Branching on symmetry in a 2-RDM bound: 4 electrons in 6 orbitals of Ti(CH₂)₂

Ti(CH₂)₂, linear at the metal. It lies in the yz plane. Bond lengths in Å: Ti–C2, Ti–C5 1.89. We keep 4 electrons in 6 localized RHF/def2-SVP orbitals, and freeze the other 34. Filled in the mean field: 1 = πx(C2–Ti–C5), 2 = px(C2) + px(C5). Empty: 3 = sd(Ti), 4 = dx²−y²(Ti), 5 = dyz(Ti), 6 = πx*(C2–Ti–C5).

H = Σ h_pq E_pq + ½ Σ (pq|rs)(E_pq E_rs − δ_qr E_ps), where E_pq = a_p†a_q + b_p†b_q, and a and b annihilate up and down electrons. Our bounds are for this finite model, defined by these rounded integrals, with h_pq = h_qp, (pq|rs) = (qp|rs) = (rs|pq) and all others zero. All energies are in millihartree.
h11 = −1289, h22 = −1013, h33 = −1094, h44 = −1328, h55 = −1315, h66 = −994, h16 = 144, h34 = 26
(11|11) = 411, (11|22) = 288, (11|33) = 329, (11|44) = 455, (11|55) = 462, (11|66) = 377, (22|22) = 280, (22|33) = 238, (22|44) = 270, (22|55) = 276, (22|66) = 304, (33|33) = 321, (33|44) = 397, (33|55) = 403, (33|66) = 292, (44|44) = 629, (44|55) = 584, (44|66) = 389, (55|55) = 649, (55|66) = 402, (66|66) = 390
(12|12) = 71, (13|13) = 7, (14|14) = 14, (15|15) = 15, (16|16) = 110, (23|23) = 14, (24|24) = 6, (25|25) = 1, (26|26) = 90, (34|34) = 21, (35|35) = 9, (36|36) = 4, (45|45) = 25, (46|46) = 9, (56|56) = 10
(11|16) = −96, (11|34) = −10, (22|16) = 12, (22|34) = 1, (33|16) = −82, (33|34) = −18, (44|16) = −167, (44|34) = −27, (55|16) = −161, (55|34) = −36, (66|16) = −40, (66|34) = −9
(12|26) = 72, (13|36) = −4, (13|46) = 2, (14|36) = 2, (14|46) = −11, (15|56) = −12, (16|34) = 8, (23|24) = 8, (35|45) = −2, (36|46) = −2

We want a narrow window on the energy E of the lowest singlet. Does symmetry help more than further positivity conditions? The variational 2-RDM (two-electron reduced density matrix) lower bound, or bootstrap, is a semidefinite program. Its unknowns are the one- and two-body moments (expectation values), and it minimizes ⟨H⟩ under conditions that the true state meets. The moments that it finds, the minimizer, need not be those of any state. They can be taken real, and averaged over spin rotations and the changes of orbitals' signs that leave H unchanged. We start with the sum rules ⟨N⟩ = 4, ⟨E_pq N⟩ = 4⟨E_pq⟩ and ⟨S²⟩ = 0, and with ⟨O†O⟩ ≥ 0 for every O that removes two electrons (the P condition), adds two (Q) or moves one (G). Our plan from the start is to branch on a symmetry. In the first step we compare that with some cheap conditions, and then we set a target for the gap. At each later step we try further conditions, going on to larger ones, up to a limit, if none gains much. We shortlist them by their results, and from that list keep the cheapest that meets the target, or else the cheapest that gains at least nine tenths as much as the best.

For orbital 1, say, α1 = a1†a1, β1 = b1†b1, α1′ = 1 − α1, n1 = E11, m1 = 2 − n1, q1 = n1 − 1, S1 is its spin, and z1, s1 and d1 project on zero, single and double occupation. A configuration lists the number of electrons in each orbital. The upper bound comes from a trial state, here the lowest singlet eigenvector, at −2972.870. Its main configurations, with their weights rounded down, are 210100 56.4%, 211000 21.9%, 110101 15.3%, 111001 3.6%, 010102 1.4%, 011002 1.1%. Numbers are computed in floating point unless they are called proved. Proved bounds are rounded outwards. Unproved energies and gains can be off by 1 in their last digit, as we round them so that they add up. Working uses the printed numbers, an expectation value given without working uses the unrounded moments, and a 0 may be a small number rounded.

Step 1. P, Q and G give −2983.629, which leaves a gap of 10.759. We show a few of the moments, rounded, in units of 10⁻⁴. We mostly pick ones that differ a lot from the trial state's, or that a test below depends on.
moment | meaning | trial state | minimizer
n6 | electrons in πx*(C2–Ti–C5) | 2406 | 2385
q2 | excess electrons in orbital 2 | 0 | 1129
s2 | orbital 2 singly occupied | 10000 | 8092
m1n6 | holes in πx(C2–Ti–C5) times electrons in πx*(C2–Ti–C5) | 2920 | 3927
S1·S2 | spin correlation of πx(C2–Ti–C5) and orbital 2 | −1182 | −654
E61² | a pair from πx(C2–Ti–C5) to πx*(C2–Ti–C5) | −2801 | −3547
E12E62 | electrons from orbital 2 to πx(C2–Ti–C5) and from orbital 2 to πx*(C2–Ti–C5) | 0 | −291
Against the trial state, the minimizer changes the terms of H that move no electrons by −3.72. Among the others, it saves most on moving a pair from πx(C2–Ti–C5) to πx*(C2–Ti–C5) (−8.20), then two electrons from orbital 2 to πx(C2–Ti–C5) and πx*(C2–Ti–C5) (−4.19), then a pair from orbital 2 to πx*(C2–Ti–C5) (−4.09).

To find the numbered tests, we scan thousands of simple inequalities at the minimizer, and pick a few that it breaks, favouring short ones with a large estimated gain.

(1) X = m1 − n6, or 2 less the electrons in πx(C2–Ti–C5) and πx*(C2–Ti–C5), takes integer values, so X² ≥ X.
⟨X⟩ = ⟨m1 − n6⟩ = 3321 − 2385 = 936
⟨X²⟩ = ⟨m1 + n6 + 2 z1 + 2 d6 − 2 m1n6⟩ = 3321 + 2385 + 2(921) + 2(464) − 2(3927) = 622
⟨½X(X − 1)⟩ = ½(622) − ½(936) = −157, which is impossible. The trial state gives 4.8.

Erdahl's T1 condition is ⟨O†O + OO†⟩ ≥ 0 for any sum O of products of three annihilators. The three-body terms cancel. T2 is like T1, but for products of a creator followed by two annihilators. T2′ extends T2 by letting each of its two squares add its own single annihilators, on any of the same orbitals, to O. Braces limit O to some orbitals. Three sets in braces give the orbitals for each of O's three factors.
A condition's cost is its number of Lagrange multipliers: one for an equation or inequality, and r(r + 1)/2 for each spin block with r rows, which makes 2034 for P, Q and G. Its least eigenvalue is that of its matrix at the current minimizer, in the moments' units, with a row for each distinct product of operators. Its gain is the rise in the bound when we add it and solve again.
To search for good orbitals for a type of condition, we estimate the gains of many choices, solve with up to three of the most promising, and list the best. Other candidates may just take the orbitals of a numbered test. In all we solve with 7 conditions, and list 5.
condition | cost | least eigenvalue | gain
(1) alone | 1 | – | 0.149
(1) for every choice of orbitals | 15 | – | 0.352
T1 on {1,2,6} | 37 | −226 | 3.711
T2′ on {3}†{1,6}{1,6} | 56 | −280 | 1.167
T1 on {1,2,3,6} | 220 | −266 | 5.139

Now consider symmetry. Every term of H changes the number of electrons in {2}, {5}, {3,4}, {2,5} or {1,6} by an even amount, so an eigenstate can be taken to have a definite parity there, which is that of the number of singly occupied orbitals.
{2} is odd in the trial state, which requires −1 + s2 = 0. The minimizer has ⟨−1 + s2⟩ = −10000 + 8092 = −1908, which shows that it mixes in the other parity.
{5} is even in the trial state, which requires −s5 = 0. The minimizer has ⟨−s5⟩ = 0, which passes this test.
{3,4} is odd in the trial state, which requires −1 + s3 + s4 = 0. The minimizer has ⟨−1 + s3 + s4⟩ = −10000 + 2594 + 6300 = −1106, which shows that it mixes in the other parity.
{2,5} is odd in the trial state, which requires −1 + s2 + s5 = 0. The minimizer has ⟨−1 + s2 + s5⟩ = −10000 + 8092 + 0 = −1908, which shows that it mixes in the other parity.
{1,6} is even in the trial state, which requires −s1 + s6 = 0. The minimizer has ⟨−s1 + s6⟩ = −1479 + 1458 = −21, which shows that it mixes in the other parity.

We can ask that a few orbitals have a positive reduced density matrix, with only the electron numbers and spins that the other orbitals can complete. Its higher moments are new unknowns, shared with any other condition on those orbitals.
We can add the density matrix of such a set with both parities, or branch: solve once with only its even states and once with only its odd ones, and take the lower of the two bounds.
orbitals | both parities | even | odd | gain
{2} | −2983.629 | −2950.692 | −2978.709 | 4.920
{5} | −2983.629 | −2983.629 | −2931.423 | 0.000
{3,4} | −2983.629 | −2963.285 | −2981.894 | 1.735
{2,5} | −2983.629 | −2965.639 | −2979.674 | 3.955
{1,6} | −2983.480 | −2980.779 | −2939.934 | 2.850
As planned, we branch. Going by the table, we pick {2}, which gains less than the best of the conditions above, even though we put a low cap on their cost. Adding all of T1 instead would gain 8.484 at a cost of 2695. The even branch is already above the trial state, so only the odd one needs more work, and its gap is 5.839. We set a target of 1.5. From now on, a density matrix keeps only the states that can occur in that branch.

Step 2.
moment | meaning | trial state | minimizer
d6 | πx*(C2–Ti–C5) doubly occupied | 257 | 440
S1·S2 | spin correlation of πx(C2–Ti–C5) and orbital 2 | −1182 | −681
S2·S3 | spin correlation of orbital 2 and sd(Ti) | −1771 | −2293
S2·S6 | spin correlation of orbital 2 and πx*(C2–Ti–C5) | 393 | 498
E61² | a pair from πx(C2–Ti–C5) to πx*(C2–Ti–C5) | −2801 | −3720

(2) The spin of orbital 2 can couple to πx*(C2–Ti–C5) only while that holds one electron, and S2·S6 is −¾ in a singlet and ¼ in a triplet. So S2·S6 ≤ ¼ s6.
⟨¼ s6 − S2·S6⟩ = ¼(1469) − 498 ≈ −131, which is impossible. The trial state gives 80.

(3) This tests the amplitude for moving an electron from πx(C2–Ti–C5) to πx*(C2–Ti–C5) with the T2 operators u = a2†a1a6, v = b2†a1b1 and w = b2†a6b6, writing (u,v) for ⟨u†v + vu†⟩.
(u,u) = ⟨α1α2′α6 + α1′α2α6′⟩ = ⟨¼ m1 + ¼ n6 + ¼ m1q2 − ¼ m1n6 − ¼ q2n6 − ⅓ S1·S2 + ⅓ S1·S6 − ⅓ S2·S6⟩ = ¼(2733) + ¼(2348) + ¼(0) − ¼(3497) − ¼(0) − ⅓(−681) + ⅓(−833) − ⅓(498) ≈ 179
(v,v) = ⟨α1β1β2′ + α1′β1′β2⟩ = ⟨½ − ½ m1 − ½ q2 + z1 + ½ m1q2⟩ = 5000 − ½(2733) − ½(0) + 607 + ½(0) = 4240.5
(w,w) = ⟨β2′α6β6 + β2α6′β6′⟩ = ⟨½ + ½ q2 − ½ n6 + d6 − ½ q2n6⟩ = 5000 + ½(0) − ½(2348) + 440 − ½(0) = 4266
(u,v) = ⟨a6†b2†b1a2⟩ = ⟨⅙ E61 + ⅙ E61q2 + ⅓ E21E62⟩ = ⅙(3286) + ⅙(0) + ⅓(−4622) = −993
(u,w) = ⟨−a2†b6†b2a1⟩ = ⟨−⅙ E61 − ⅙ E61q2 − ⅓ E21E62⟩ = −⅙(3286) − ⅙(0) − ⅓(−4622) = 993
(v,w) = ⟨a6†b6†b1a1⟩ = ⟨½ E61²⟩ = ½(−3720) = −1860
For O = 5u + v − w, (O,O) = 25(179) + 4240.5 + 4266 + 10(−993) − 10(993) − 2(−1860) = −3158.5, which is impossible. The trial state gives 172.

Doublet or quartet limits O to that spin. A triangle inequality says that the probabilities of an occupation pattern on three spin orbitals and of its opposite have a nonnegative sum. A density matrix has a row for each allowed state. Higher moments are chosen to make the least eigenvalue as large as possible, even where kept conditions share them.
We solve with 13 conditions, and list 8.
condition | cost | least eigenvalue | gain
(3) alone | 1 | – | 2.277
density matrix of {2,6} | 4 | −131 | 0.752
(3) with any coefficients | 6 | −136 | 2.283
doublet T2 on {2}†{1,6}{1,6} | 10 | −228 | 3.461
T2 on {2,5} | 39 | −0.50 | 0.001
density matrix of {1,2,3,6} | 94 | −45 | 5.667
T1 on {1,2,3,6} | 220 | −230 | 3.630
all triangle inequalities | 440 | −0.50 | 0.001
We keep the density matrix of {1,2,3,6}, and the gap falls to 0.172.

That meets the target. Without branching, the same addition and the density matrix of {2} with both parities would leave 0.409. For comparison, the odd branch would leave 1.465 with all of T1 at a cost of 2695, or 0.167 with all of T2′ at a cost of 30201.

For the conditions that we kept, the Lagrange multipliers write H as a constant plus terms with nonnegative expectation values (a sum-of-squares certificate, too long to print). Rounding them and the trial state, checking in exact arithmetic and rounding the result outwards proves that the even branch is at least −2950.693, and that −2973.042 ≤ E ≤ −2972.869.
Evaluating the certificate in the trial state shows where the remaining gap is, rounded so as to add up: 0.098 in P, 0.025 in Q, 0.042 in G and 0.007 in the density matrix of {1,2,3,6}. The other condition has under 0.001.